Electrons at fillings 2/9, 3/8 and 2/3 of the n = 1 Landau level, with Rytova–Keldysh screening

Spin-polarized electrons on the infinite plane are confined to the n = 1 Landau level, with ν particles per flux quantum. Lengths are in magnetic lengths ℓ, and energies in e²/ℓ. The sheet is polarizable, with screening length 6. The pair potential is v(r) = ∫₀^∞ exp(−z) dz/√(r² + 36z²), with transform v̂(k) = 2π/(k(1 + 6k)). The level's form factor is F = 1 − (1/2)x, with x = k². We bound ε, the least interaction energy per particle less the uniform mean field, in this projected model.

Bounds are rounded outwards: lower ones and their terms down, and upper ones (the trial states' energies) up. Gaps and percentages come from the printed numbers.

The guiding centres Rⱼ have a structure factor s = ⟨|Σⱼ exp(ik·Rⱼ)|²⟩/N ≥ 0, averaged over angles and without the mean density's peak. Write x = k² and [f] = ∫s f exp(−x/2) dx. A particle has on average aₘ = 2ν − 2(−1)ᵐ + [Lₘ] ≥ 0 partners of relative angular momentum m, with Laguerre's Lₘ(x). The statistics make aₘ = 0 for even m. Pairs of holes can't be negative in number either, so aₘ ≥ 8 − 4/ν for odd m. With U = (1 − (1/2)x)² v̂/(4π), ε = ε₀ + [U]/2, where ε₀ = −½∫U exp(−x/2) dx = −0.135884995, rounded down. Since s ≥ 0, any W ≤ U has [W] ≤ [U]. A certificate is a W whose moment the constraints bound from below. Interval arithmetic proves each inequality for all x > 0.

Those are the pair constraints. For three-fermion operators O, ⟨O†O + OO†⟩ ≥ 0 gives matrix conditions on the same unknowns. T2 is for a pair with odd m and a hole with angular momentum j about it, up to some m + j. Its diagonal is aₘ/4 + [ψ] ≥ 1, where ψ = 2(i!/(i + l)!) xˡ Lᵢ⁽ˡ⁾(x)² exp(−x/2), i = min(m, j) and l = |m − j|. T1 is for three particles, up to some total angular momentum, and starts with 3a₁ + a₃ ≥ 16 − 16/(3ν).

ν = 2/9.
W = 0.02148L₀ + 0.00941L₁ + 0.01178L₂ + 0.00471L₃ + 0.00161L₄ + 0.00042L₅ = 0.04941 − 0.05564x + 0.03977x²/2 − 0.01535x³/6 + 0.00371x⁴/24 − 0.00042x⁵/120 ≤ U

x | 0.5 | 1 | 1.7 | 4 | 6 | 10 | 14.3
U | 0.07587 | 0.01786 | 0.00098 | 0.01923 | 0.05202 | 0.1267 | 0.2111
W | 0.02625 | 0.01125 | 0.00096 | 0.01727 | 0.05195 | 0.1190 | 0.2101

So [W] = 0.04066 − 0.09882ν + 0.00941a₁ + 0.00471a₃ + 0.00042a₅, and ε ≥ −0.13589 + 0.00935 = −0.12654.

ν = 3/8. Use T2 for m = 1 and j = 2, with ψ = x(2 − x)² exp(−x/2). The optimum with pair constraints alone violates it, with a₁/4 + [ψ] = 0.736.
W = 0.0055L₀ + 0.0011L₁ + 0.0043L₂ + 0.0005L₃ + 0.0044ψ = 0.0114 − 0.0112x + 0.0058x²/2 − 0.0005x³/6 + 0.0044ψ ≤ U

x | 0.5 | 1 | 1.9 | 4 | 6.9 | 10 | 13.6
U | 0.07587 | 0.01786 | 0.00010 | 0.01923 | 0.06817 | 0.1267 | 0.1972
W | 0.01037 | 0.00569 | 0.00005 | 0.01719 | 0.06795 | 0.1250 | 0.1948

So [W] = 0.0208 − 0.0228ν + 0.0005a₃ + 0.0044(a₁/4 + [ψ] − 1), and ε ≥ −0.13589 + 0.00612 = −0.12977.

ν = 2/3. Use T2 for m = 1 and j = 2, with ψ = x(2 − x)² exp(−x/2). The optimum with pair constraints alone violates it, with a₁/4 + [ψ] = 0.894.
W = 0.00556L₀ + 0.00108L₁ + 0.00434L₂ + 0.00051L₃ + 0.00432ψ = 0.01149 − 0.01129x + 0.00587x²/2 − 0.00051x³/6 + 0.00432ψ ≤ U

x | 0.5 | 1 | 1.9 | 4 | 7 | 13.1
U | 0.07587 | 0.01786 | 0.00010 | 0.01923 | 0.07000 | 0.1873
W | 0.01035 | 0.00567 | 0.00008 | 0.01720 | 0.06995 | 0.1862

So [W] = 0.00664 + 0.00051(a₃ − 2) + 0.00432(a₁/4 + [ψ] − 1), and ε ≥ −0.135885 + 0.003320 = −0.132565.

Upper bounds come from Hartree–Fock states. Uniform occupation gives νε₀, and each density wave adds its direct energy less its exchange.

State | ν = 2/9 | ν = 3/8 | ν = 2/3
uniform occupation | −0.0301 | −0.0509 | −0.09058
stripes | −0.1091 (period 5.7) | −0.1176 (period 5.3) | −0.12586 (period 5.3)
triangular Wigner crystal | −0.1197 | −0.1213 | −0.12848 (of holes)
triangular crystal of 2-particle bubbles | −0.1109 | −0.1216 | −0.12803 (of holes)
triangular crystal of 3-particle bubbles | – | −0.1171 | −0.12467 (of holes)

Optimized lower bounds follow, first from the pair constraints up to a given m, and last with one group of them left out.

Constraints | ν = 2/9 | ν = 3/8 | ν = 2/3 | Time
s ≥ 0 alone | −0.1359 | −0.1359 | −0.13589 | –
m ≤ 1 | −0.1359 | −0.1359 | −0.13589 | 0.04 s
m ≤ 3 | −0.1279 | −0.1303 | −0.13280 | 0.04 s
m ≤ 5 | −0.1266 | −0.1302 | −0.13273 | 0.06 s
m ≤ 7 | −0.1265 | −0.1301 | −0.13268 | 0.06 s
m ≤ 11 | −0.1264 | −0.1301 | −0.13266 | 0.1 s
m ≤ 15 | −0.1263 | −0.1301 | −0.13265 | 0.1 s
m ≤ 19 | −0.1263 | −0.1301 | −0.13265 | 0.2 s
pairs and T1 to 15 | −0.1263 | −0.1300 | −0.13265 | 0.3 s
pairs and T2 to 4 | −0.1263 | −0.1297 | −0.13255 | 0.2 s
pairs and T2 to 10 | −0.1261 | −0.1287 | −0.13205 | 0.6 s
pairs and T1 to 15 and T2 to 16 | −0.1255 | −0.1279 | −0.13162 | 1.7 s
m ≤ 19 without the statistics' zeros | −0.1264 | −0.1302 | −0.13269 | –
m ≤ 19 without aₘ ≥ 0 | −0.1296 | −0.1309 | −0.13265 | –
m ≤ 19 without hole pairs | – | – | −0.13319 | –

With gaps relative to the best trial state's gain over uniform occupation:
At ν = 2/9, −0.1255 ≤ ε ≤ −0.1197 (6.5%); T1 and T2 close 12% of the gap that pairs leave.
At ν = 3/8, −0.1279 ≤ ε ≤ −0.1216 (8.9%); T1 and T2 close 26% of the gap that pairs leave.
At ν = 2/3, −0.13162 ≤ ε ≤ −0.12848 (8.3%); T1 and T2 close 25% of the gap that pairs leave.

The first amplitudes at the relaxations' optima are uncertified, and 0 means under 0.0005.

m | 1 | 3 | 5 | 7
pseudopotential Vₘ | 0.210 | 0.177 | 0.152 | 0.136
ν = 2/9: aₘ with pair constraints | 0 | 0 | 0 | 3.39
with T1 and T2 | 0 | 0 | 1.18 | 0.81
in the best trial state | 0.03 | 0.31 | 1.03 | 1.64
ν = 3/8: aₘ with pair constraints | 0.47 | 0 | 4.88 | 2.07
with T1 and T2 | 0.69 | 0.59 | 2.69 | 1.41
in the best trial state | 1.09 | 0.67 | 1.47 | 1.92
ν = 2/3: aₘ with pair constraints | 2.08 | 2.00 | 4.37 | 2.87
with T1 and T2 | 2.24 | 2.17 | 3.32 | 2.66
in the best trial state | 2.14 | 2.70 | 3.04 | 2.76